Building the Kantorovich potential of five electrons on 11 sites of a square lattice

A finite lattice model has five electrons, at most one per site. The sites are A (2,0), B (0,1), C (0,2), D (1,2), E (2,2), F (3,2), G (4,2), H (1,3), J (2,3), K (3,3), L (1,4):

      A
  B
  C D E F G
    H J K
    L

The Coulomb pair energy 60/r is rounded to w = 60, 42, 30, 27, 21, 20, 19, 17, 15, 15 at squared distances r² = 1, 2, 4, 5, 8, 9, 10, 13, 16, 17. The mean occupations are ρ = A 0.3, B 0.3, C 0.4, D 0.6, E 0.7, F 0.5, G 0.3, H 0.6, J 0.6, K 0.4, L 0.3. A plan is a mixture of configurations (lists of occupied sites) with these means, and V is the least mean repulsion of any plan. No quantum state with these occupations has less.

The pair energies are
   B  C  D  E  F  G  H  J  K  L
A 27 21 27 30 27 21 19 20 19 15
B    60 42 27 19 15 27 21 17 19
C       60 30 20 15 42 27 19 27
D          60 30 20 60 42 27 30
E             60 30 42 60 42 27
F                60 27 42 60 21
G                   19 27 42 17
H                      60 30 60
J                         60 42
K                            27

Given any potential u on the sites, call a configuration's repulsion minus its sum of u its net energy. If c is the lowest of the 462 net energies, averaging gives V ≥ c + Σ u_i ρ_i. Start from the Hartree potential Σ_{j≠i} w_ij ρ_j, rounded: u = A 109, B 132, C 153, D 189, E 190, F 172, G 129, H 181, J 192, K 169, L 146. The lowest is BDFJL, with c = 308 − 132 − 189 − 172 − 192 − 146 = −523, so V ≥ −523 + 839.8 = 316.8.

If every lowest configuration has at most k electrons in a set S, but ρ(S) > k, raising u on S by δ gains δ(ρ(S) − k), until a fuller configuration ties. Each step scans many sets for an S with a large gain. It lists the configurations that are lowest, then one that ties with them soonest and its present net energy.
1. S = DEHJ has ρ = 2.5 but gets 2 from BDFJL. BDFHJ has 3 there, at 370 − 132 − 189 − 172 − 181 − 192 = −496, so δ = 27. Now u = (109, 132, 153, 216, 217, 172, 129, 208, 219, 169, 146), c = −577, V ≥ 330.3.
2. S = AEFK has ρ = 1.9 but gets 1 from BDFHJ, BDFJL, BEGHJ. ADEHK has 3 there, at 356 − 109 − 216 − 217 − 208 − 169 = −563, so δ = 14/2 = 7. Now u = (116, 132, 153, 216, 224, 179, 129, 208, 219, 176, 146), c = −584, V ≥ 336.6.
3. S = CDEF has ρ = 2.2 but gets at most 2 from ADEHK, ADFHJ, BDFHJ, BDFJL, BEGHJ. CEFHJ has 3 there, at 410 − 153 − 224 − 179 − 208 − 219 = −573, so δ = 11. Now u = (116, 132, 164, 227, 235, 190, 129, 208, 219, 176, 146), c = −606, V ≥ 338.8.
4. S = G has ρ = 0.3 but gets none from ADEHK, ADFHJ, BDFHJ, BDFJL, CEFHJ. CDEGJ has 1 there, at 371 − 164 − 227 − 235 − 129 − 219 = −603, so δ = 3. Now u = (116, 132, 164, 227, 235, 190, 132, 208, 219, 176, 146), c = −606, V ≥ 339.7.
5. S = ABEFG has ρ = 2.1 but gets 2 from ADEHK, ADFHJ, BDFHJ, BDFJL, CDEGJ, CEFHJ, CEGHJ, DEGHK. BDEGJ has 3 there, at 344 − 132 − 227 − 235 − 132 − 219 = −601, so δ = 5. Now u = (121, 137, 164, 227, 240, 195, 137, 208, 219, 176, 146), c = −616, V ≥ 340.2.
6. S = AEFGL has ρ = 2.1 but gets at most 2 from ADEHK, ADFHJ, BDEGJ, BDFHJ, BDFJL, CDEGJ, CEFHJ, CEGHJ, DEGHK. DEGJL has 3 there, at 355 − 227 − 240 − 137 − 219 − 146 = −614, so δ = 2. Now u = (123, 137, 164, 227, 242, 197, 139, 208, 219, 176, 148), c = −620, V ≥ 340.4.
7. S = ABCFGK has ρ = 2.2 but gets at most 2 from ADEHK, ADFHJ, BDEGJ, BDFJL, CDEGJ, CEFHJ, CEGHJ, DEGHK, DEGJL. ACEHK has 3 there, at 294 − 123 − 164 − 242 − 208 − 176 = −619, so δ = 1. Now u = (124, 138, 165, 227, 242, 198, 140, 208, 219, 177, 148), c = −622, V ≥ 340.6.
8. S = AEFGL has ρ = 2.1 but gets 2 from ACEHK, ADEHK, ADFHJ, BDEGJ, BDFJL, CDEGJ, CEFHJ, CEGHJ, DEGHK. DEGJL has 3 there, at 355 − 227 − 242 − 140 − 219 − 148 = −621, so δ = 1. Now u = (125, 138, 165, 227, 243, 199, 141, 208, 219, 177, 149), c = −624, V ≥ 340.7.

No set is short now, yet the lowest configurations still can't be mixed into ρ. Maximizing over all potentials at once, a linear program, gives u = (126, 138, 163, 224, 243, 201, 143, 207, 238, 197, 149), c = −642 and V ≥ 340.8. Its lowest configurations do yield a plan, which attains that bound:
probability | configuration | repulsion | sum of u
0.2 | ACEHK | 21 + 30 + 19 + 19 + 30 + 42 + 19 + 42 + 42 + 30 = 294 | 936
0.2 | BDFJL | 42 + 19 + 21 + 19 + 30 + 42 + 30 + 42 + 21 + 42 = 308 | 950
0.2 | CEFHJ | 30 + 20 + 42 + 27 + 60 + 42 + 60 + 27 + 42 + 60 = 410 | 1052
0.2 | DEGHK | 60 + 20 + 60 + 27 + 30 + 42 + 42 + 19 + 42 + 30 = 372 | 1014
0.1 | ADFJL | 27 + 27 + 20 + 15 + 30 + 42 + 30 + 42 + 21 + 42 = 296 | 938
0.1 | BDEGJ | 42 + 27 + 15 + 21 + 60 + 20 + 42 + 30 + 60 + 27 = 344 | 986
Hence V = 0.2·294 + 0.2·308 + 0.2·410 + 0.2·372 + 0.1·296 + 0.1·344 = 340.8, which is 78.83 below the mean field, Σ_{i<j} w_ij ρ_i ρ_j = 419.63. Relative to that 78.83, the gap was 30% initially, 5.3% after step 2, 1.4% after step 4, 0.51% after step 6 and 0.13% after step 8.